Contact forces on a line: energy bounds for ABC with masses 1 : 1 : 2

Particles on a continuous line, at zero total momentum, have H = Σpᵢ²/2mᵢ − Σgᵢⱼ δ(xᵢ − xⱼ), with ħ = 1, masses m_A = 1, m_B = 1 and m_C = 2, and couplings g_AC = 2, g_BC = 2 and g_AB = 1, 2 or 5. Bound the bottom E of the spectrum of ABC, and test its stability.

Bounds given as decimals are rounded outwards (lower ones down, upper ones up), and decimal values of ε down. Percentages come from the printed numbers.

Pairs. If the kinetic energy is shared out as Σaᵢⱼpᵢⱼ², with pᵢⱼ conjugate to xᵢ − xⱼ, each attractive pair contributes at least −g²/4a. With μ the reduced mass, the naive a = 1/(4μ) drops the pairs' overall motion, and Hall and Post's a = (mᵢ + mⱼ)/(2μΣm) does not. Their optimized version also mixes spectators' momenta into each pᵢⱼ (particles are numbered alphabetically). Percentages are gaps to the best upper bound, relative to its size.
For g_AB = 1, the attractive pairs AB, AC and BC get a = (1/2, 3/8, 3/8) and E ≥ −1/2 − 8/3 − 8/3 = −35/6 (61%), or a = (1/2, 9/16, 9/16) and E ≥ −1/2 − 16/9 − 16/9 = −73/18 (12%). With p₁₂ = (p₁ − p₂)/2, p₁₃ = (p₁ − p₃)/2 − (2/9)p₂ and p₂₃ = (p₂ − p₃)/2 − (2/9)p₁, the shares can be a = (0.36105, 0.61247, 0.61247), rounded down, and E ≥ −3.958 (9.3%).
For g_AB = 2, the attractive pairs AB, AC and BC get a = (1/2, 3/8, 3/8) and E ≥ −2 − 8/3 − 8/3 = −22/3 (50%), or a = (1/2, 9/16, 9/16) and E ≥ −2 − 16/9 − 16/9 = −50/9 (14%). With p₁₂ = (p₁ − p₂)/2, p₁₃ = (p₁ − p₃)/2 − (1/8)p₂ and p₂₃ = (p₂ − p₃)/2 − (1/8)p₁, the shares can be a = (0.5867, 0.5289, 0.5289), rounded down, and E ≥ −5.486 (12%).
For g_AB = 5, the attractive pairs AB, AC and BC get a = (1/2, 3/8, 3/8) and E ≥ −25/2 − 8/3 − 8/3 = −107/6 (60%), or a = (1/2, 9/16, 9/16) and E ≥ −25/2 − 16/9 − 16/9 = −289/18 (44%). With p₁₂ = (p₁ − p₂)/2, p₁₃ = (p₁ − p₃)/2 + (1/10)p₂ and p₂₃ = (p₂ − p₃)/2 + (1/10)p₁, the shares can be a = (0.8750, 0.3906, 0.3906), rounded down, and E ≥ −12.27 (9.9%).

Orderings. Cut space into the orderings of the particles, and split each contact's g into shares y and y′ for the two orderings that meet there. In one ordering, give the particles numbers u that step up by y from left to right. Completing the squares |∂ᵢΨ + 2mᵢuᵢΨ|², with Σmu shifted to 0, absorbs those shares and leaves the energy ε = −2[Σmu² − (Σmu)²/Σm], so E ≥ min ε. One choice is y = g/2. Another is Barta's, 2mᵢuᵢ = −∂ᵢ ln ψ for ψ = exp(−Σκᵢⱼ|xᵢ − xⱼ|) with κ = μg, and then ε is ψ's local energy. Mirror images are counted together.
For g_AB = 1, κ = 1/2 (AB), 4/3 (AC) and 4/3 (BC).
ordering | ε for y = g/2 | 2mu from ψ | its ε
ABC | −27/8 | −11/6, −5/6, 8/3 | −137/36
ACB | −4 | −11/6, 0, 11/6 | −121/36
BAC | −27/8 | −11/6, −5/6, 8/3 | −137/36
Halving is limited by ACB, where u = (0, 1, 2) and E ≥ −2[6 − 4²/4] = −4 (10%). Barta's choice is limited by ABC, and gives E ≥ −137/36 (5.1%).
For g_AB = 2, κ = 1 (AB), 4/3 (AC) and 4/3 (BC).
ordering | ε for y = g/2 | 2mu from ψ | its ε
ABC | −11/2 | −7/3, −1/3, 8/3 | −41/9
ACB | −4 | −7/3, 0, 7/3 | −49/9
BAC | −11/2 | −7/3, −1/3, 8/3 | −41/9
Halving is limited by ABC, where u = (0, 1, 2) and E ≥ −2[9 − 5²/4] = −11/2 (13%). Barta's choice is limited by ACB, and gives E ≥ −49/9 (11%).
For g_AB = 5, κ = 5/2 (AB), 4/3 (AC) and 4/3 (BC).
ordering | ε for y = g/2 | 2mu from ψ | its ε
ABC | −131/8 | −23/6, 7/6, 8/3 | −353/36
ACB | −4 | −23/6, 0, 23/6 | −529/36
BAC | −131/8 | −23/6, 7/6, 8/3 | −353/36
Halving is limited by ABC, where u = (0, 5/2, 7/2) and E ≥ −2[123/4 − (19/2)²/4] = −131/8 (47%). Barta's choice is limited by ACB, and gives E ≥ −529/36 (32%).

Best shares. Maximizing min ε, with y + y′ ≥ g at each contact, is a convex problem, whose solution is rounded here. The last column compares its multipliers with the orderings' probabilities in the best one-term trial state shown below, each rounded so that they add up to 1. For g_AB = 1:
ordering | y | ε | probability
ABC | 0.5, 1.048 | −3.620 | 0.297 / 0.290
ACB | 0.952, 0.952 | −3.626 | 0.406 / 0.421
BAC | 0.5, 1.048 | −3.620 | 0.297 / 0.289
So E ≥ −3.626, and with six decimals in y, E ≥ −3.6219 (0.039%, 0.05 s).
For g_AB = 2:
ordering | y | ε | probability
ABC | 1, 0.894 | −4.887 | 0.307 / 0.315
ACB | 1.106, 1.106 | −4.893 | 0.387 / 0.370
BAC | 1, 0.894 | −4.887 | 0.306 / 0.315
So E ≥ −4.893, and with six decimals in y, E ≥ −4.8890 (0.084%, 0.01 s).
For g_AB = 5:
ordering | y | ε | probability
ABC | 2.5, 0.326 | −11.22 | 0.340 / 0.359
ACB | 1.674, 1.674 | −11.21 | 0.320 / 0.283
BAC | 2.5, 0.326 | −11.22 | 0.340 / 0.358
So E ≥ −11.22, and with six decimals in y, E ≥ −11.215 (0.49%, 0.01 s).

Upper bounds. The state exp(−Σ c × gap between neighbours) is continuous if each rate c depends only on the two groups that the gap separates, and an ordering then has weight Π1/c, as does its mirror image.
For g_AB = 1, ψ has c = 11/6 (A|BC), 11/6 (B|AC) and 8/3 (C|AB), and the weighted mean of its ε gives E ≤ −275/76. A sum of six such terms gives −3.6205 (0.7 s).
For g_AB = 2, ψ has c = 7/3 (A|BC), 7/3 (B|AC) and 8/3 (C|AB), and the weighted mean of its ε gives E ≤ −161/33. Rates (2.3, 2.3, 2.7) give −4.8819, and a sum of six such terms gives −4.8849 (0.6 s).
For g_AB = 5, ψ has c = 23/6 (A|BC), 23/6 (B|AC) and 8/3 (C|AB), and the weighted mean of its ε gives E ≤ −11.06. Rates (3.8, 3.8, 3) give −11.120, and a sum of six such terms gives −11.160 (0.7 s).

Result. The same method bounds the fragments, whose energies are the break-up thresholds. For g_AB = 1, −3.6219 ≤ E ≤ −3.6205. The thresholds obey E(AC) ≥ −4/3, E(BC) ≥ −4/3 and E(AB) ≥ −1/4, so ABC is stable by at least 2.2. For g_AB = 2, −4.8890 ≤ E ≤ −4.8849. The thresholds obey E(AC) ≥ −4/3, E(BC) ≥ −4/3 and E(AB) ≥ −1, so ABC is stable by at least 3.5. For g_AB = 5, −11.215 ≤ E ≤ −11.160. The thresholds obey E(AB) ≥ −25/4, E(AC) ≥ −4/3 and E(BC) ≥ −4/3, so ABC is stable by at least 4.9.